Raising a lower bound a few operators at a time: two N–F σ bonds of nitrogen trifluoride

Nitrogen trifluoride (F₃N, SMILES FN(F)F, with its heavy atoms numbered from the left). Bond lengths in Å: F1–N, N–F3 1.36. We keep 4 electrons in 4 localized RHF/6-31G orbitals, and freeze the other 30. Filled in the mean field: 1 = σ(F1–N), 2 = σ(N–F3). Empty: 3 = σ*(F1–N), 4 = σ*(N–F3).

Let a_p and b_p remove an up and a down electron from orbital p, and E_pq = a_p†a_q + b_p†b_q. Then H = Σ h_pq E_pq + ½ Σ (pq|rs) (E_pq E_rs − δ_qr E_ps) is defined by these rounded integrals, with h_pq = h_qp and (pq|rs) = (qp|rs) = (rs|pq). Any others are set to zero. That can drop small repulsion integrals, apart from their mean field, which we add to h. With that and the rounding, this H is only a model of the active space. Energies are in millihartree.
h11 = −2826, h22 = −2826, h33 = −1876, h44 = −1876, h12 = −152, h13 = 117, h14 = −50, h23 = 50, h24 = −117, h34 = 61
(11|11) = 831, (11|22) = 420, (11|33) = 731, (11|44) = 461, (22|22) = 831, (22|33) = 461, (22|44) = 731, (33|33) = 714, (33|44) = 512, (44|44) = 714
(12|12) = 13, (13|13) = 221, (14|14) = 18, (23|23) = 18, (24|24) = 221, (34|34) = 30
(11|12) = 15, (11|13) = 77, (11|14) = −7, (11|23) = −37, (11|24) = 103, (11|34) = −20, (22|12) = 15, (22|13) = −103, (22|14) = 37, (22|23) = 7, (22|24) = −77, (22|34) = −20, (33|12) = 14, (33|13) = 4, (33|14) = −6, (33|23) = −24, (33|24) = 121, (33|34) = −5, (44|12) = 14, (44|13) = −121, (44|14) = 24, (44|23) = 6, (44|24) = −4, (44|34) = −5
(12|13) = −18, (12|14) = 12, (12|23) = −12, (12|24) = 18, (12|34) = −14, (13|14) = −15, (13|23) = −6, (13|24) = −51, (13|34) = −14, (14|23) = −12, (14|24) = −6, (14|34) = −19, (23|24) = −15, (23|34) = 19, (24|34) = 14

E₀ is the lowest energy of this finite-basis H for N↑ = 2 up and N↓ = 2 down electrons. Write u_p = a_p†a_p and d_p = b_p†b_p for the occupations. ⟨H⟩ is linear in the moments, the expectation values of normal-ordered products, which make up the reduced density matrices (RDMs). As H is real, we can take the state to be real, so that a product and its adjoint have the same moment. We also average every state over exchanging up and down, so that ⟨d1⟩ = ⟨u1⟩ and so on. Minimizing ⟨H⟩ over all values of the moments that meet a chosen set of necessary conditions is a semidefinite program, and gives a lower bound (the variational 2-RDM method, or bootstrap).

The N-representability conditions that we impose are:
- Sum rules: ⟨(N↑ − 2)X⟩ = ⟨(N↓ − 2)X⟩ = 0, where X is 1, a_p†a_q or b_p†b_q.
- Products of occupations have the moments of some probability distribution over determinants. Any other moment has the box bounds ±0.5.
- The square O†O has ⟨O†O⟩ ≥ 0 for every real combination O of the operators in a chosen basis, so that their moment matrix ⟨A†B⟩ is positive semidefinite. It has a block for each way of changing N↑ and N↓, up to exchanging them: a†a (with b†b and 1), a†b, aa, ba, a†a†, a†b†, a and a†. Complete blocks give the P (pair), Q (hole pair) and G (particle–hole) conditions.

This H is small enough to diagonalize, so we do that first. To make a trial state, we take the main kets of the exact lowest state, and optimize and round their amplitudes. This trial state, which we don't normalize, gives an upper bound. In its kets, pq creates the singlet pair a_p†b_q† + a_q†b_p†, and pp creates a_p†b_p†.
ψ = 500|11 22⟩ − 56|11 44⟩ − 56|22 33⟩ + 7|33 44⟩ − 5|12 33⟩ − 5|12 44⟩ + 5|13 24⟩ + 4|11 34⟩ − 4|12 34⟩ + 4|22 34⟩ + 3|11 24⟩ − 3|11 33⟩ − 3|13 22⟩ − 3|22 44⟩
Its energy is U ≈ −8041.715, and its correlation energy, counted from its first ket, is 54. The orbitals hold 1.97, 1.97, 0.03 and 0.03 electrons. By the gap we mean U minus the lower bound, and by a gain or loss a rise or fall of the lower bound. We also solve with complete blocks beforehand, and use that bound and E₀ to judge our progress and decide when to stop.

We start with the operators that come nearest to annihilating ψ, those whose ⟨A†A⟩ in ψ is under 0.3 times its average over all states with this number and spin:
Block a†a: all but the constant, u1, u2, a3†a1, a3†a2, a4†a1, a4†a2, d1, d2, b3†b1, b3†b2, b4†b1 and b4†b2
Block a†b: all but a3†b1, a3†b2, a4†b1 and a4†b2
Block aa: all but a2a1
Block ba: all but b1a1, b2a1, b1a2 and b2a2
Block a†a†: all but a3†a4†
Block a†b†: all but a3†b3†, a3†b4†, a4†b3† and a4†b4†
Block a: a3, a4
Block a†: a1†, a2†
The bound is then −8758.

At each step we look for single operators or small groups that would rule out the current minimizer, and shortlist them, mainly by cheap estimates that use ψ. We try each candidate by solving again, and keep the one that raises the bound most per operator. Those that we show or work through are picked afterwards: the winner, and a sample that favours large gains and violations. Choices are made before rounding, and ties or very near ties are broken arbitrarily. Gains, losses and computed bounds follow from the rounded gaps, so a very small gain or loss shows as zero. Moments, matrix entries, weights and other diagnostics are each rounded from unrounded values, so they can disagree in the last digits, or show as zero when small. Numbers are computed in floating point unless they are called proved. Proved bounds are rounded outwards, and the windows between them come from the printed numbers, as do percentages. By the minimizer we mean the optimal moments, taken near their analytic centre if they aren't unique.

The dual solution is a certificate: it writes ⟨H⟩ as the bound plus nonnegative terms, such as weighted squares. A term's slack is its value in ψ, so the slacks add up to the gap and show where the bound, or ψ, falls short. In a tight certificate, an operator's square can therefore have a large weight only if the operator nearly annihilates ψ. A certificate's split into squares isn't unique, so squares that we quote in different places can come from different splits.

Step 1. The gap is 716. We try 33 candidates, and show 10.
Terms with most slack, taking at most one from each block: 442(0.5 + ⟨a1†b1†b3a3⟩) has 172; 442(0.5 + ⟨a2†b2†b4a4⟩) has 172.
(a) The minimizer has ⟨u2a1†a4⟩ = 0.5 (0.00 in ψ; coefficient 76 in ⟨H⟩, counting every term with this moment), ⟨u1a2†a3⟩ = −0.5 (0.00 in ψ; coefficient −76 in ⟨H⟩), ⟨a1†a2†a4a3⟩ = 0.5 (0.01 in ψ; coefficient −156 in ⟨H⟩), ⟨u1⟩ = 1, ⟨u4⟩ = 0, ⟨u1u2⟩ = 1, ⟨u1u3⟩ = 0, ⟨u2u4⟩ = 0 and ⟨a1†a4⟩ = 0.5. For O = a2†a1 + a2†a4 − 0.7 a3†a1,
⟨O†O⟩ = [⟨u1⟩ − ⟨u1u2⟩] + [⟨u4⟩ − ⟨u2u4⟩] + 0.49[⟨u1⟩ − ⟨u1u3⟩] + 2[⟨a1†a4⟩ − ⟨u2a1†a4⟩] + 1.4⟨u1a2†a3⟩ − 1.4⟨a1†a2†a4a3⟩ = 0.00 + 0.00 + 0.49 + 0.00 − 0.70 − 0.70 = −0.91, against 0.50 in ψ.
Adding a3†a1 would constrain ⟨a1†b1†b3a3⟩, ⟨a1†b2†b4a3⟩, ⟨a1†a2†a4a3⟩, ⟨a1†b1†b4a3⟩ and ⟨a1†b2†b3a3⟩, whose box-bound terms have slack 172 + 98 + 76 + 30 + 12 = 388. It gains 409.
(b) The minimizer has ⟨u2⟩ = 1, ⟨u3⟩ = 0 and ⟨a2†a3⟩ = −0.5. For O = a1†a2 − a1†a3 + 0.7 a4†a2,
⟨O†O⟩ = [⟨u2⟩ − ⟨u1u2⟩] + [⟨u3⟩ − ⟨u1u3⟩] + 0.49[⟨u2⟩ − ⟨u2u4⟩] − 2[⟨a2†a3⟩ − ⟨u1a2†a3⟩] − 1.4⟨u2a1†a4⟩ − 1.4⟨a1†a2†a4a3⟩ = 0.00 + 0.00 + 0.49 + 0.00 − 0.70 − 0.70 = −0.91, against 0.50 in ψ.
Adding a4†a2 would constrain ⟨a2†b2†b4a4⟩, ⟨a1†b2†b4a3⟩, ⟨a1†a2†a4a3⟩, ⟨a2†b2†b4a3⟩ and ⟨a1†b2†b4a4⟩, whose box-bound terms have slack 172 + 98 + 76 + 30 + 12 = 388. It gains 409.
(c) The minimizer has ⟨a1†b1†b3a3⟩ = −0.5 (−0.11 in ψ; coefficient 442 in ⟨H⟩) and ⟨u1d3⟩ = 0. For O = a1†b3 − 0.4 a3†b1,
⟨O†O⟩ = [⟨u3⟩ − ⟨u1d3⟩] + 0.16[⟨u1⟩ − ⟨u1d3⟩] + 0.8⟨a1†b1†b3a3⟩ = 0.00 + 0.16 − 0.40 = −0.24, against 0.082 in ψ.
Adding a3†b1 would constrain ⟨a1†b1†b3a3⟩, ⟨a1†b1†b4a3⟩, ⟨a1†b2†b3a4⟩ and ⟨a1†b2†b3a3⟩, whose box-bound terms have slack 172 + 30 + 24 + 12 = 238. It gains 264.
Gains from other candidates: b3†b1 → 409; b3†b2 → 158; a3†b2 → 159; b1a2 → 148; a3†a4† → 80; a3† → 2; a4† → 2.
We keep a3†a1, which moves an electron from σ(F1–N) to σ*(F1–N). To see why b1†b3 and a3†a1 go together, note that b1†b3|22 33⟩ = a3†a1|11 22⟩. These kets have amplitudes −56 and 500 in ψ, so they cancel in b1†b3 + 0.11 a3†a1. Its square averages to 0.00062 in ψ, against 0.013 for b1†b3 alone. The new certificate has a3†a1 in the square of b1†b3 − 0.46 b2†b4 − 0.35 a2†a4 + 0.17 a3†a1 + …, with weight 1311, and its cross terms with a3†a1 supply all of the coefficient 442 of ⟨a1†b1†b3a3⟩ in ⟨H⟩.

In tables, O combines the new operators, and perhaps some already in the basis, so that its square has a negative average at the minimizer.

Step 2. The gap is 307. We try 26 candidates, and show 9.
Slack in each block or other part of the certificate, leaving out any that rounds to zero: box bounds 273, a†a 22, a†b 6, ba 1, a†a† 1, a†b† 4.
The off-diagonal moments that lower the minimizer's energy most, relative to ψ, are ⟨a2†b2†b4a4⟩ = −0.5 (−0.11 in ψ; coefficient 442 in ⟨H⟩), ⟨a2†b2†b4a3⟩ = 0.5 (0.01 in ψ; coefficient −60 in ⟨H⟩) and ⟨a1†b2†b3a4⟩ = 0.5 (0.01 in ψ; coefficient −48 in ⟨H⟩).
The minimizer has ⟨a2†b2†b3a3⟩ = −0.5 (−0.01 in ψ; coefficient 36 in ⟨H⟩), ⟨u2⟩ = 0.99, ⟨u3⟩ = 0.02, ⟨u2d2⟩ = 0.99 and ⟨u3d3⟩ = 0.00. For O = a2†b2† + 0.4 a3†b3†,
⟨O†O⟩ = [1 − 2⟨u2⟩ + ⟨u2d2⟩] + 0.16[1 − 2⟨u3⟩ + ⟨u3d3⟩] + 0.8⟨a2†b2†b3a3⟩ = 0.01 + 0.15 − 0.40 = −0.24, against 0.17 in ψ.
Adding a3†b3† would constrain ⟨a2†b2†b3a3⟩, whose box-bound term has slack 18. It gains 22.
Other candidates:
add | O | ⟨O†O⟩ | in ψ | gain
a4†a2 | b1†b4 + b2†b3 − 0.7 a4†a2 | −0.91 | 0.46 | 225
b4†b2 | a1†a4 + a2†a3 − 0.7 b4†b2 | −0.91 | 0.46 | 214
a4†b2 | a2†b3 − a2†b4 + 0.7 a4†b2 | −0.91 | 0.33 | 238
b1a1 | b4a4 + 0.4 b1a1 | −0.24 | 0.17 | 21
b1a2 | b4a4 − 0.4 b1a2 | −0.24 | 0.16 | 35
b2a2 | b3a3 + b4a4 + 0.7 b2a2 | −0.91 | 0.35 | 218
a3†b4† | a2†b2† − 0.4 a3†b4† | −0.24 | 0.16 | 53
a4†b4† | a1†b1† + a2†b2† + 0.7 a4†b4† | −0.91 | 0.35 | 201
We keep a4†b2, which moves an electron from σ(N–F3) to σ*(N–F3) and flips its spin. Note that a2†b4|11 44⟩ = −a4†b2|11 22⟩. These kets have amplitudes −56 and 500 in ψ, so they cancel in a2†b4 − 0.11 a4†b2. Its square averages to 0.00023 in ψ, against 0.013 for a2†b4 alone. The new certificate has a4†b2 in the square of a2†b4 + 0.29 a2†b2 + 0.29 a4†b4 − 0.18 a4†b2 + …, with weight 1251, and its cross terms with a4†b2 supply all of the coefficient 442 of ⟨a2†b2†b4a4⟩ in ⟨H⟩.

Step 3. The gap is 69.2. We try 25 candidates.
Terms with most slack: 36(0.5 + ⟨a1†b1†b4a4⟩) has 18; 36(0.5 + ⟨a2†b2†b3a3⟩) has 18; the square of b1†b3 − 0.66 b2†b4 − 0.53 a2†a4 + 0.26 a3†a1 + … with weight 632 has 18.
Off the diagonal, the energy is lowered most by ⟨a1†b2†b4a3⟩ = 0.13 (0.02 in ψ; coefficient −204 in ⟨H⟩), ⟨a2†b2†b4a4⟩ = −0.16 (−0.11 in ψ; coefficient 442 in ⟨H⟩), ⟨a1†b1†b4a4⟩ = −0.5 (−0.01 in ψ; coefficient 36 in ⟨H⟩) and ⟨a2†b2†b3a3⟩ = −0.5 (−0.01 in ψ; coefficient 36 in ⟨H⟩).
As a check, we then solve for each operator not yet in block a†a, with these gains: the constant → 0.5; u1 → 0.4; u2 → 0.6; a3†a2 → 18.7; a4†a1 → 18.7; a4†a2 → 14.4; d1 → 0.4; d2 → 0.6; b3†b1 → 4.4; b3†b2 → 18.7; b4†b1 → 18.7; b4†b2 → 8.8.
And for each not yet in block a†b: a3†b1 → 7.1; a3†b2 → 21.2; a4†b1 → 22.7.
And for each not yet in block aa: a2a1 → 0.7.
And for each not yet in block ba: b1a1 → 21.2; b2a1 → 3.3; b1a2 → 3.3; b2a2 → 18.2.
And for each not yet in block a†a†: a3†a4† → 0.7.
And for each not yet in block a†b†: a3†b3† → 21.9; a3†b4† → 5.0; a4†b3† → 5.0; a4†b4† → 18.2.
The best of these is also the best of our candidates. We keep a4†b1, which moves an electron from σ(F1–N) to σ*(N–F3) and flips its spin.

Step 4. The gap is 46.5. We try 24 candidates, and show 8.
Terms with most slack: 36(0.5 + ⟨a2†b2†b3a3⟩) has 18; the square of b1†b3 − 0.49 a2†a4 − 0.39 b2†b4 + 0.21 a3†a1 + … with weight 812 has 12; the square of a2†b4 − 0.55 a2†b3 − 0.22 a1†b3 + 0.19 a2†b2 + … with weight 773 has 5.
(a) The minimizer has ⟨a2†b2†b3a3⟩ = −0.5 (−0.01 in ψ; coefficient 36 in ⟨H⟩), ⟨u2⟩ = 0.97, ⟨u3⟩ = 0.02, ⟨u2d2⟩ = 0.97 and ⟨u3d3⟩ = 0.00. For O = a2†b2† + 0.4 a3†b3†,
⟨O†O⟩ = [1 − 2⟨u2⟩ + ⟨u2d2⟩] + 0.16[1 − 2⟨u3⟩ + ⟨u3d3⟩] + 0.8⟨a2†b2†b3a3⟩ = 0.03 + 0.15 − 0.40 = −0.22, against 0.17 in ψ.
Adding a3†b3† gains 21.1.
(b) The minimizer has ⟨a1†a2†a4a3⟩ = 0.10 (0.01 in ψ; coefficient −156 in ⟨H⟩) and ⟨a1†b2†b4a3⟩ = 0.08 (0.02 in ψ; coefficient −204 in ⟨H⟩). For A = a2†a4, B = b2†b4, C = a3†a1 and D = b3†b1,
⟨A†A⟩ = ⟨u4⟩ − ⟨u2u4⟩ = 0.0237
⟨A†B⟩ = ⟨a2†b4†b2a4⟩ = −0.0001, ⟨B†B⟩ = ⟨u4⟩ − ⟨u2u4⟩ = 0.0237
⟨A†C⟩ = ⟨a1†a2†a4a3⟩ = 0.096, ⟨B†C⟩ = ⟨a1†b2†b4a3⟩ = 0.076, ⟨C†C⟩ = ⟨u1⟩ − ⟨u1u3⟩ = 0.98
⟨A†D⟩ = ⟨a1†b2†b4a3⟩ = 0.076, ⟨B†D⟩ = ⟨a1†a2†a4a3⟩ = 0.096, ⟨C†D⟩ = ⟨a1†b3†b1a3⟩ = −0.01, ⟨D†D⟩ = ⟨u1⟩ − ⟨u1u3⟩ = 0.98
So O = A + B − 0.2C − 0.2D has ⟨O†O⟩ = −0.013, against 0.084 in ψ.
Adding b3†b1 gains 3.5.
(c) For O = b3a3 + 0.4 b2a2,
⟨O†O⟩ = ⟨u3d3⟩ + 0.16⟨u2d2⟩ + 0.8⟨a2†b2†b3a3⟩ = 0.00 + 0.16 − 0.40 = −0.24, against 0.17 in ψ.
Adding b2a2 gains 17.3.
Gains from other candidates: a3†a2 → 16.9; a4†a2 → 8.9; b3†b2 → 17.0; b4†b1 → 0.7; a3†b2 → 18.6.
We keep a3†b3†, which puts a pair into σ*(F1–N). Note that a1†b1†|22 33⟩ = a3†b3†|11 22⟩. These kets have amplitudes −56 and 500 in ψ, so they cancel in a1†b1† + 0.11 a3†b3†. Its square averages to 0.00017 in ψ, against 0.013 for a1†b1† alone. The new certificate has a3†b3† in the square of a1†b1† + 0.16 a2†b2† + 0.14 a1†b3† + 0.12 a3†b3† + …, with weight 902, and its cross terms with a3†b3† supply all of the coefficient 36 of ⟨a2†b2†b3a3⟩ in ⟨H⟩.

If a square averages to −v at the minimizer, forcing it up to zero should raise the bound by about kv²/2, where k is its stiffness. A new operator often gains more than that, since it allows other squares too. One extra solve gives the stiffness of every square: 1/k = gᵀ(∇²Φ)⁻¹g, where g is the gradient of that average with respect to the independent moments, and Φ = −μ Σ log det is the interior-point solver's barrier, summed over the blocks and scalar inequalities, at the central path's point with μ = gap/200. These estimates can be a poor guide, so we leave them out at steps where box bounds account for much of the gap, and out of a step's table, or its set of worked examples, if that has an estimate far above the gap.

Step 5. The gap is 25.42. We try 26 candidates, and show 11.
(a) The minimizer has ⟨a1†a2†a4a3⟩ = 0.11 (0.01 in ψ; coefficient −156 in ⟨H⟩). For A = a2†a4, B = b1†b3, C = b4†b2 and D = a3†a1,
⟨A†A⟩ = ⟨u4⟩ − ⟨u2u4⟩ = 0.026
⟨A†B⟩ = ⟨a1†b4†b2a3⟩ = −0.008, ⟨B†B⟩ = ⟨u3⟩ − ⟨u1u3⟩ = 0.014
⟨A†C⟩ = ⟨a2†b2†b4a4⟩ = −0.156, ⟨B†C⟩ = ⟨a1†a2†a4a3⟩ = 0.108, ⟨C†C⟩ = ⟨u2⟩ − ⟨u2u4⟩ = 0.97
⟨A†D⟩ = ⟨a1†a2†a4a3⟩ = 0.11, ⟨B†D⟩ = ⟨a1†b1†b3a3⟩ = −0.10, ⟨C†D⟩ = ⟨a1†b4†b2a3⟩ = −0.01, ⟨D†D⟩ = ⟨u1⟩ − ⟨u1u3⟩ = 0.99
So O = A − B + 0.3C − 0.2D has ⟨O†O⟩ = −0.058, against 0.039 in ψ.
Adding b4†b2 would give the enlarged matrix the lowest eigenvalue −0.033, whose eigenvector's square has stiffness 12000, which suggests a gain of 6.5. It gains 8.76.
(b) The minimizer has ⟨a1†a2†a4a3⟩ = 0.11 (0.01 in ψ; coefficient −156 in ⟨H⟩) and ⟨a2†b2†b4a4⟩ = −0.16 (−0.11 in ψ; coefficient 442 in ⟨H⟩). For A = b2†b4, B = a1†a3 and C = a4†a2,
⟨A†A⟩ = ⟨u4⟩ − ⟨u2u4⟩ = 0.026
⟨A†B⟩ = ⟨a1†b4†b2a3⟩ = −0.0078, ⟨B†B⟩ = ⟨u3⟩ − ⟨u1u3⟩ = 0.014
⟨A†C⟩ = ⟨a2†b2†b4a4⟩ = −0.156, ⟨B†C⟩ = ⟨a1†a2†a4a3⟩ = 0.108, ⟨C†C⟩ = ⟨u2⟩ − ⟨u2u4⟩ = 0.97
So O = A − 0.9B + 0.3C has ⟨O†O⟩ = −0.013, against 0.045 in ψ.
Adding a4†a2 would give eigenvalue −0.024 and stiffness 20000, so we expect 5.8. It gains 7.28.
Gains from other candidates: a3†a2 → 1.80; a4†a1 → 1.18; a4†a2 and b3†b1 → 14.95; a3†b2 → 3.27; a2a1 → 0.56; b1a1 → 1.04; b2a2 → 2.38; a3†b4† and a4†b3† → 0.80; a4†b4† → 2.84.
We keep b4†b2, which moves an electron from σ(N–F3) to σ*(N–F3). Note that a2†a4|11 44⟩ = b4†b2|11 22⟩. These kets have amplitudes −56 and 500 in ψ, so they cancel in a2†a4 + 0.11 b4†b2. Its square averages to 0.00062 in ψ, against 0.013 for a2†a4 alone. The new certificate has b4†b2 in the square of a2†a4 − 0.6 b1†b3 + 0.39 d3 + 0.17 b4†b2 + …, with weight 425, and its cross terms with b4†b2 supply 145 of the coefficient 442 of ⟨a2†b2†b4a4⟩ in ⟨H⟩.

Step 6. The gap is 16.66. We try 22 candidates, and show 11.
Slack by part: determinants 0.3, a†a 8.5, a†b 5.4, aa 0.2, ba 0.2, a†a† 0.2, a†b† 1.9.
Terms with most slack: the square of b1†b3 − 0.7 a2†a4 − 0.45 d3 + 0.42 u3 + … with weight 494 has 4.5; the square of a2†b3 − 0.36 a2†b4 − 0.34 a1†b4 + 0.26 a1†b2 + … with weight 530 has 3.8.
(a) The minimizer has ⟨a1†b2†b4a3⟩ = 0.08 (0.02 in ψ; coefficient −204 in ⟨H⟩). For A = b1†b3, B = b2†b4, C = a3†a1 and D = a4†a2,
⟨A†A⟩ = ⟨u3⟩ − ⟨u1u3⟩ = 0.018
⟨A†B⟩ = −⟨a1†a4†a3a2⟩ = −0.008, ⟨B†B⟩ = ⟨u4⟩ − ⟨u2u4⟩ = 0.018
⟨A†C⟩ = ⟨a1†b1†b3a3⟩ = −0.125, ⟨B†C⟩ = ⟨a1†b2†b4a3⟩ = 0.082, ⟨C†C⟩ = ⟨u1⟩ − ⟨u1u3⟩ = 0.98
⟨A†D⟩ = ⟨a1†b2†b4a3⟩ = 0.082, ⟨B†D⟩ = ⟨a2†b2†b4a4⟩ = −0.127, ⟨C†D⟩ = −⟨a1†a4†a3a2⟩ = −0.01, ⟨D†D⟩ = ⟨u2⟩ − ⟨u2u4⟩ = 0.98
So O = A − B + 0.2C − 0.2D has ⟨O†O⟩ = −0.035, against 0.010 in ψ.
Adding a4†a2 would give eigenvalue −0.017 and stiffness 42000, so we expect 6.1. It gains 6.55.
(b) The minimizer has ⟨a1†b2†b4a3⟩ = 0.08 (0.02 in ψ; coefficient −204 in ⟨H⟩) and ⟨a2†b2†b4a4⟩ = −0.127 (−0.111 in ψ; coefficient 442 in ⟨H⟩). For A = a2†a4, B = b4†b2 and C = b3†b1,
⟨A†A⟩ = ⟨u4⟩ − ⟨u2u4⟩ = 0.0181
⟨A†B⟩ = ⟨a2†b2†b4a4⟩ = −0.127, ⟨B†B⟩ = ⟨u2⟩ − ⟨u2u4⟩ = 0.98
⟨A†C⟩ = ⟨a1†b2†b4a3⟩ = 0.082, ⟨B†C⟩ = −⟨a1†a4†a3a2⟩ = −0.01, ⟨C†C⟩ = ⟨u1⟩ − ⟨u1u3⟩ = 0.98
So O = A + 0.1B − 0.08C has ⟨O†O⟩ = −0.0042, against 0.0043 in ψ.
Adding b3†b1 would give eigenvalue −0.017 and stiffness 42000, so we expect 6.1. It gains 6.19.
Gains from other candidates: a3†a2 → 0.21; b3†b2 → 0.33; a3†b1 → 1.15; a3†b2 → 2.23; b1a1 → 0.51; b1a1 and b2a2 → 2.21; b2a1 → 0.06; b1a2 → 0.06; a4†b4† → 2.00.
We keep a4†a2, which moves an electron from σ(N–F3) to σ*(N–F3). Note that b2†b4|11 44⟩ = a4†a2|11 22⟩. These kets have amplitudes −56 and 500 in ψ, so they cancel in b2†b4 + 0.11 a4†a2. Its square averages to 0.00062 in ψ, against 0.013 for b2†b4 alone.

Step 7. The gap is 10.11. We try 26 candidates, and show 10.
Slack by part: determinants 0.3, a†a 3.9, a†b 2.9, aa 0.1, ba 0.5, a†a† 0.1, a†b† 2.3.
Terms with most slack: the square of a2†b4 − 0.34 a2†b3 − 0.28 a1†b3 + 0.26 a2†b2 + … with weight 606 has 1.6; the square of b1†b3 − 0.63 b2†b4 − 0.6 a2†a4 + 0.52 b2†b1 + … with weight 196 has 1.6.
(a) The minimizer has ⟨a2†b2†b3a3⟩ = −0.09 (−0.01 in ψ; coefficient 36 in ⟨H⟩). For A = a2†b2†, B = a3†b3† and C = a4†b4†,
⟨A†A⟩ = 1 − 2⟨u2⟩ + ⟨u2d2⟩ = 0.0153
⟨A†B⟩ = ⟨a2†b2†b3a3⟩ = −0.090, ⟨B†B⟩ = 1 − 2⟨u3⟩ + ⟨u3d3⟩ = 0.98
⟨A†C⟩ = ⟨a2†b2†b4a4⟩ = −0.122, ⟨B†C⟩ = ⟨a3†b3†b4a4⟩ = −0.01, ⟨C†C⟩ = 1 − 2⟨u4⟩ + ⟨u4d4⟩ = 0.98
So O = A + 0.1B + 0.1C has ⟨O†O⟩ = −0.0077, against 0.0090 in ψ.
Adding a4†b4† would give eigenvalue −0.014 and stiffness 29000, so we expect 2.8. It gains 3.01.
(b) The minimizer has ⟨a1†b2†b3a4⟩ = 0.0659 (0.01 in ψ; coefficient −48 in ⟨H⟩), ⟨u1d2⟩ = 0.97 and ⟨u3d4⟩ = 0.0036. For O = b4a3 − 0.07 b1a2,
⟨O†O⟩ = ⟨u3d4⟩ + 0.0049⟨u1d2⟩ − 0.14⟨a1†b2†b3a4⟩ = 0.00360 + 0.00475 − 0.00923 = −0.00088, against 0.0044 in ψ.
Adding b1a2 would give eigenvalue −0.0036 and stiffness 47000, so we expect 0.30. It gains 0.35.
(c) The minimizer has ⟨a2†b2†b3a3⟩ = −0.09 (−0.01 in ψ; coefficient 36 in ⟨H⟩) and ⟨a1†b2†b3a4⟩ = 0.07 (0.01 in ψ; coefficient −48 in ⟨H⟩). For A = a2†a3, B = a1†a4 and C = b3†b2,
⟨A†A⟩ = ⟨u3⟩ − ⟨u2u3⟩ = 0.003
⟨A†B⟩ = −⟨a1†a3†a4a2⟩ = 0.000, ⟨B†B⟩ = ⟨u4⟩ − ⟨u1u4⟩ = 0.003
⟨A†C⟩ = ⟨a2†b2†b3a3⟩ = −0.090, ⟨B†C⟩ = ⟨a1†b2†b3a4⟩ = 0.07, ⟨C†C⟩ = ⟨u2⟩ − ⟨u2u3⟩ = 0.97
So O = A − 0.7B + 0.1C has ⟨O†O⟩ = −0.014, against 0.0082 in ψ.
Adding b3†b2 would give eigenvalue −0.012 and stiffness 17000, so we expect 1.2. It gains 1.75.
Gains from other candidates: a3†a2 → 1.77; a3†a2 and a4†a1 → 3.78; a3†b1 → 2.00; b1a1 and b2a2 → 3.33; b2a2 → 1.34; a3†b4† → 0.49; a3†b4† and a4†b3† → 0.95.
We keep a4†b4†, which puts a pair into σ*(N–F3).

Step 8. The gap is 7.10. We try 25 candidates, and show 9.
Slack by part: determinants 0.2, a†a 3.1, a†b 1.9, aa 0.1, ba 0.7, a†a† 0.1, a†b† 1.0.
Terms with most slack: the square of a2†b4 − 0.36 a1†b3 − 0.36 a2†b3 + 0.31 a4†b4 + … with weight 472 has 1.6; the square of b1†b3 − 0.53 b1†b4 + 0.46 b3†b4 + 0.45 a3†a4 + … with weight 118 has 1.1; the square of a2†b2† + 0.56 a1†b1† − 0.39 a2†b4† − 0.39 a4†b2† + … with weight 404 has 0.41.
(a) The minimizer has ⟨a1†b2†b3a4⟩ = 0.08 (0.01 in ψ; coefficient −48 in ⟨H⟩). For A = a1†b3, B = a2†b4, C = a3†b1 and D = a4†b2,
⟨A†A⟩ = ⟨u3⟩ − ⟨u1d3⟩ = 0.015
⟨A†B⟩ = −⟨a1†b4†b3a2⟩ = −0.007, ⟨B†B⟩ = ⟨u4⟩ − ⟨u2d4⟩ = 0.014
⟨A†C⟩ = −⟨a1†b1†b3a3⟩ = 0.121, ⟨B†C⟩ = −⟨a1†b2†b3a4⟩ = −0.080, ⟨C†C⟩ = ⟨u1⟩ − ⟨u1d3⟩ = 0.98
⟨A†D⟩ = −⟨a1†b2†b3a4⟩ = −0.080, ⟨B†D⟩ = −⟨a2†b2†b4a4⟩ = 0.115, ⟨C†D⟩ = −⟨a1†b4†b3a2⟩ = −0.01, ⟨D†D⟩ = ⟨u2⟩ − ⟨u2d4⟩ = 0.98
So O = A − B − 0.2C + 0.2D has ⟨O†O⟩ = −0.036, against 0.013 in ψ.
Adding a3†b1 would give eigenvalue −0.017 and stiffness 15000, so we expect 2.2. It gains 2.27.
(b) The minimizer has ⟨a1†b2†b3a4⟩ = 0.08 (0.01 in ψ; coefficient −48 in ⟨H⟩). For A = a2†a3 and B = b4†b1,
⟨A†A⟩ = ⟨u3⟩ − ⟨u2u3⟩ = 0.0014
⟨A†B⟩ = ⟨a1†b2†b3a4⟩ = 0.080, ⟨B†B⟩ = ⟨u1⟩ − ⟨u1u4⟩ = 0.97
So O = A − 0.1B has ⟨O†O⟩ = −0.0049, against 0.0087 in ψ.
Adding b4†b1 would give eigenvalue −0.0064 and stiffness 40000, so we expect 0.82. It gains 1.22.
(c) The minimizer has ⟨a1†b2†b3a4⟩ = 0.080 (0.01 in ψ; coefficient −48 in ⟨H⟩), ⟨u1d2⟩ = 0.97 and ⟨u3d4⟩ = 0.0022. For O = b4a3 − 0.1 b1a2,
⟨O†O⟩ = ⟨u3d4⟩ + 0.01⟨u1d2⟩ − 0.2⟨a1†b2†b3a4⟩ = 0.0022 + 0.0097 − 0.0160 = −0.0041, against 0.0089 in ψ.
Adding b1a2 would give eigenvalue −0.0061 and stiffness 42000, so we expect 0.78. It gains 0.96.
Gains from other candidates: a4†a1 → 1.30; d1 → 0.27; b2a1 → 0.96; a3†b4† → 1.10; a3†b4† and a4†b3† → 1.83; a4†b3† → 1.10.
We keep a3†b1, which moves an electron from σ(F1–N) to σ*(F1–N) and flips its spin. The new certificate has a3†b1 in the square of a1†b3 + 0.74 a2†b3 − 0.69 a2†b4 − 0.13 a3†b1 + …, with weight 164, and its cross terms with a3†b1 supply −29 of the coefficient −48 of ⟨a1†b2†b3a4⟩ in ⟨H⟩.

Step 9. The gap is 4.83. We try 25 candidates, and show 10.
add | lowest eigenvector of the enlarged matrix | eigenvalue −v | eigenvector's square in ψ | k | kv²/2 | gain
1 | 0.6 b2†b4 + 0.6 a2†a4 − 0.5 b1†b3 − 0.04 + … | −0.0012 | 0.0012 | 340000 | 0.24 | 0.52
u1, u2 | 0.4 u2 − 0.4 u1 − 0.3 a2†a1 + 0.3 a1†a2 + … | −0.0020 | 0.0022 | 250000 | 0.50 | 1.34
u1, d2 | 0.4 d2 − 0.4 u1 − 0.3 b2†b1 + 0.3 a1†a2 + … | −0.0021 | 0.0021 | 250000 | 0.55 | 1.42
u2, d1 | 0.4 u2 − 0.4 d1 − 0.3 a2†a1 + 0.3 b1†b2 + … | −0.0021 | 0.0021 | 250000 | 0.55 | 1.41
a3†a2 | 0.6 b2†b4 + 0.5 b1†b3 − 0.4 b2†b3 − 0.04 a3†a2 + … | −0.0013 | 0.0011 | 350000 | 0.30 | 0.55
d2 | 0.6 b2†b4 + 0.6 a2†a4 − 0.5 b1†b3 − 0.04 d2 + … | −0.0013 | 0.0012 | 330000 | 0.28 | 0.53
a3†b2 | 0.6 a1†b4 − 0.5 a2†b3 + 0.4 a2†b4 + 0.05 a3†b2 + … | −0.0018 | 0.0010 | 180000 | 0.29 | 0.34
b1a1, b2a2 | 0.7 b4a4 + 0.7 b3a3 + 0.1 b2a2 + 0.1 b1a1 + … | −0.011 | 0.0008 | 15000 | 0.91 | 0.97
b2a2 | 0.8 b4a4 + 0.4 b3a3 − 0.2 b4a2 + 0.1 b2a2 + … | −0.0042 | 0.0035 | 29000 | 0.26 | 0.46
a3†b4†, a4†b3† | 0.6 a1†b2† + 0.6 a2†b1† + 0.5 a2†b2† + 0.1 a1†b1† + … | −0.0020 | 0.0011 | 140000 | 0.28 | 0.32
We keep u1 and d2. The new certificate has u1 in the square of d4 − u3 + 0.96 d2 − 0.96 u1 + …, with weight 435.

Step 10. The gap is 3.41. We try 22 candidates, and show 13.
Slack by part: determinants 0.06, a†a 1.79, a†b 0.76, aa 0.04, ba 0.29, a†a† 0.04, a†b† 0.43.
(a) The minimizer has ⟨a3†b3†b4a4⟩ = −0.0079 (0.002 in ψ; coefficient 60 in ⟨H⟩), ⟨u1d1⟩ = 0.99, ⟨u3d3⟩ = 0.0140, ⟨u4d4⟩ = 0.014, ⟨a1†b1†b3a3⟩ = −0.114 and ⟨a1†b1†b4a4⟩ = −0.021. For O = b3a3 + 0.6 b4a4 + 0.1 b1a1,
⟨O†O⟩ = ⟨u3d3⟩ + 0.36⟨u4d4⟩ + 0.01⟨u1d1⟩ + 1.2⟨a3†b3†b4a4⟩ + 0.2⟨a1†b1†b3a3⟩ + 0.12⟨a1†b1†b4a4⟩ = 0.0140 + 0.0050 + 0.0099 − 0.0095 − 0.0228 − 0.0025 = −0.0059, against 0.0060 in ψ.
Adding b1a1 would give eigenvalue −0.0053 and stiffness 44000, so we expect 0.62. It gains 0.56.
(b) The minimizer has ⟨u2d2⟩ = 0.98, ⟨a1†b1†b2a2⟩ = 0.01, ⟨a2†b2†b3a3⟩ = −0.022 and ⟨a2†b2†b4a4⟩ = −0.114. For O = b3a3 + b4a4 + 0.1 b1a1 + 0.1 b2a2,
⟨O†O⟩ = ⟨u3d3⟩ + ⟨u4d4⟩ + 0.01⟨u1d1⟩ + 0.01⟨u2d2⟩ + 2⟨a3†b3†b4a4⟩ + 0.2⟨a1†b1†b3a3⟩ + 0.2⟨a2†b2†b3a3⟩ + 0.2⟨a1†b1†b4a4⟩ + 0.2⟨a2†b2†b4a4⟩ + 0.02⟨a1†b1†b2a2⟩ = 0.048 (diagonal) − 0.070 (cross terms) = −0.022, against 0.0014 in ψ.
Adding b1a1 and b2a2 would give eigenvalue −0.013 and stiffness 23000, so we expect 1.9. They gain 1.17, and separately they gain 0.56 and 0.60.
Gains from other candidates: u2 → 0.09; a3†a2 → 0.41; a3†a2, a4†a1 and b3†b2 → 0.83; a3†a2, b3†b2 and b4†b1 → 0.73; d1 → 0.09; b3†b1 → 0.45; b4†b1 → 0.18; a3†b2 → 0.26; b2a1 → 0.06; b2a2 → 0.60; a3†b4† and a4†b3† → 0.17.
We keep b2a2, which takes a pair from σ(N–F3).

Step 11. The gap is 2.806. We try 19 candidates, and show 7.
add | eigenvector | −v | in ψ | k | kv²/2 | gain
a3†a2 | 0.5 b2†b4 − 0.4 b2†b3 + 0.4 b1†b3 − 0.03 a3†a2 + … | −0.0010 | 0.00070 | 290000 | 0.15 | 0.433
d1 | 0.5 d1 − 0.5 u1 − 0.5 d4 + 0.4 u4 + … | −0.00040 | 0.00055 | 580000 | 0.046 | 0.131
b3†b1 | 0.6 b1†b3 + 0.6 a1†a3 − 0.2 a2†a4 + 0.09 b3†b1 + … | −0.0010 | 0.00035 | 500000 | 0.25 | 0.459
a3†b2 | 0.5 a2†b4 − 0.4 a3†b3 + 0.4 a1†b4 + 0.04 a3†b2 + … | −0.0014 | 0.0010 | 180000 | 0.18 | 0.287
b1a1 | 0.7 b4a4 + 0.7 b3a3 + 0.1 b1a1 + 0.09 b2a2 + … | −0.0050 | 0.00055 | 65000 | 0.81 | 0.571
a3†b4† | 0.6 a2†b2† − 0.6 a2†b4† + 0.4 a1†b1† − 0.03 a3†b4† + … | −0.00059 | 0.00069 | 410000 | 0.071 | 0.125
a4†b3† | 0.6 a2†b2† − 0.6 a4†b2† + 0.4 a1†b1† − 0.03 a4†b3† + … | −0.00059 | 0.00069 | 410000 | 0.071 | 0.125
We keep b1a1, which takes a pair from σ(F1–N).

Step 12. The gap is 2.235. We try 17 candidates, and show 7.
Terms with most slack: the square of b1†b3 + 0.39 b2†b4 + 0.28 d2 − 0.28 u1 + … with weight 533 has 0.6; the square of a1†b1 − 0.85 a3†b3 − 0.8 a2†b4 − 0.79 a4†b4 + … with weight 92 has 0.19.
add | eigenvector | −v | in ψ | k | kv²/2 | gain
a3†a2 | 0.5 b1†b3 + 0.5 b2†b4 + 0.4 u3 − 0.03 a3†a2 + … | −0.00091 | 0.00064 | 420000 | 0.17 | 0.493
b3†b2 | 0.6 a2†a4 + 0.4 d3 − 0.3 b1†b4 − 0.03 b3†b2 + … | −0.0010 | 0.00085 | 220000 | 0.11 | 0.427
b4†b1 | 0.6 b2†b4 + 0.5 a2†a4 − 0.4 b2†b3 − 0.018 b4†b1 + … | −0.00020 | 0.00039 | 2200000 | 0.044 | 0.146
a3†b2 | 0.5 a2†b4 + 0.5 a1†b3 − 0.4 a3†b3 + 0.04 a3†b2 + … | −0.0014 | 0.00091 | 200000 | 0.20 | 0.325
a2a1 | 0.9 a3a1 + 0.2 a4a2 + 0.2 a4a3 − 0.023 a2a1 + … | −0.00045 | 0.00062 | 600000 | 0.061 | 0.115
b2a1 | 0.6 b3a3 + 0.5 b3a1 + 0.4 b4a3 − 0.03 b2a1 + … | −0.00058 | 0.00091 | 190000 | 0.032 | 0.046
b2a1, b1a2 | 0.6 b3a3 + 0.4 b4a3 + 0.4 b3a4 + 0.4 b3a1 + … | −0.0014 | 0.00074 | 110000 | 0.11 | 0.145
We keep a3†a2, which moves an electron from σ(N–F3) to σ*(F1–N).

Step 13. The gap is 1.742. We try 16 candidates.
Off the diagonal, the energy is lowered most by ⟨a1†b2†b4a3⟩ = 0.024 (0.018 in ψ; coefficient −204 in ⟨H⟩), ⟨d2a1†a4⟩ = −0.007 (0.000 in ψ; coefficient 148 in ⟨H⟩), ⟨a2†b2†b4a4⟩ = −0.1127 (−0.1106 in ψ; coefficient 442 in ⟨H⟩) and ⟨a1†b1†b3a3⟩ = −0.1124 (−0.1106 in ψ; coefficient 442 in ⟨H⟩).
As a check, we then solve for each operator not yet in block a†a, with these gains: the constant → 0.056; u2 → 0.056; a4†a1 → 0.172; d1 → 0.056; b3†b1 → 0.364; b3†b2 → 0.013; b4†b1 → 0.224.
And for each not yet in block a†b: a3†b2 → 0.052.
And for each not yet in block aa: a2a1 → 0.001.
And for each not yet in block ba: b2a1 → 0.028; b1a2 → 0.028.
And for each not yet in block a†a†: a3†a4† → 0.001.
And for each not yet in block a†b†: a3†b4† → 0.019; a4†b3† → 0.019.
The best of these is also the best of our candidates. We keep b3†b1, which moves an electron from σ(F1–N) to σ*(F1–N).

With 14 operators added, the bound is −8043.093 and the gap is 1.378. We stop here, because little is left to gain in this way.

To judge what completing one block would gain, we can add up kv²/2 over the negative eigenvectors that it would have at the last minimizer:
block | lowest eigenvalue | Σ kv²/2 | gain
a†a | −0.00049 | 0.12 | 0.272
a†b | −0.00036 | 0.031 | 0.063
aa | −0.0000039 | <0.001 | 0.001
ba | −0.00075 | 0.050 | 0.065
a†a† | −0.0000039 | <0.001 | 0.001
a†b† | −0.00046 | 0.033 | 0.050
Completing every block, which gives all of P, Q and G, would leave a gap of 1.005. Adding the T1 and T2 conditions as well, ⟨O†O + OO†⟩ ≥ 0 for every cubic O, would leave 0.114.

A cheaper search takes the candidate with the highest score per operator at each step, without trying the others. Let −v be the lowest eigenvalue that the candidate's block would have at the minimizer, and s the average in ψ of that eigenvector's square. From the same start, each score picks up to 13 operators, and stops sooner if it finds no candidate that fits. These are its picks, and the gap after each:
By the violation v: a3†a1 → 307; a4†b4† → 106.4; b2a2 → 54.7; b2a1 → 30.3; b4†b2 → 21.98; a3†b3† → 14.72; a4†a2 → 6.45; a3†b1 and a4†b2 → 4.34; b1a1 → 3.95; b1a2 → 3.61; d2 → 3.13; u1 → 2.268.
By the relative violation v/(v + s): a3†a1 → 307; a4†b2 → 69.2; a3†b1 → 62.1; a4†a2 → 49.4; b3†b1 → 41.5; b4†b2 → 41.0; a3†b2 → 23.73; b1a1 → 7.18; b2a2 → 4.57; a4†b1 → 4.07; the constant → 3.36; a3†b3† → 3.13; a4†b4† → 2.664.
By their product v²/(v + s): a3†a1 → 307; a4†b4† → 106.4; b2a2 → 54.7; a4†b2 → 32.5; a4†a2 → 19.90; a3†b3† → 14.87; b4†b2 → 6.90; a3†b1 → 4.63; b1a1 → 4.10; b2a1 and b1a2 → 3.61; u2 and b3†b1 → 2.819.
The search above left 1.742 after 13 operators.

The sum-of-squares certificate for the conditions that we chose, rounded to rational numbers and verified in exact arithmetic, proves E₀ ≥ −8043.093. These are some of its main squares:
weight | operator | slack
944 | b1†b3 + 0.43 a1†a3 − 0.3 a2†a4 − 0.2 b1†b4 + … | 0.20
889 | b2†b4 + 0.4 a2†a4 − 0.36 d4 + 0.3 u3 + … | 0.25
472 | d4 − 0.98 u3 − 0.98 u1 + 0.98 d2 + … | 0.29
444 | a1†b3 − 0.46 a1†b1 − 0.25 a3†b3 − 0.13 a2†b4 + … | 0.11
407 | a2†b4 + 0.45 a2†b2 + 0.39 a4†b4 + 0.14 a2†b3 + … | 0.10
200 | a2†a4 − 0.55 a1†a3 + 0.16 u3 + 0.13 b4†b2 + … | 0.04
Since b1†b3 puts an electron into the nearly full σ(F1–N), it nearly annihilates ψ, and its square averages to only 0.013 there.

With the trial state, we have proved −8043.093 ≤ E₀ ≤ −8041.714, a window of 1.379, or 2.6% of ψ's correlation energy. Our earlier diagonalization gave E₀ ≈ −8041.828, so the lower bound is off by 1.265 and the upper by 0.114.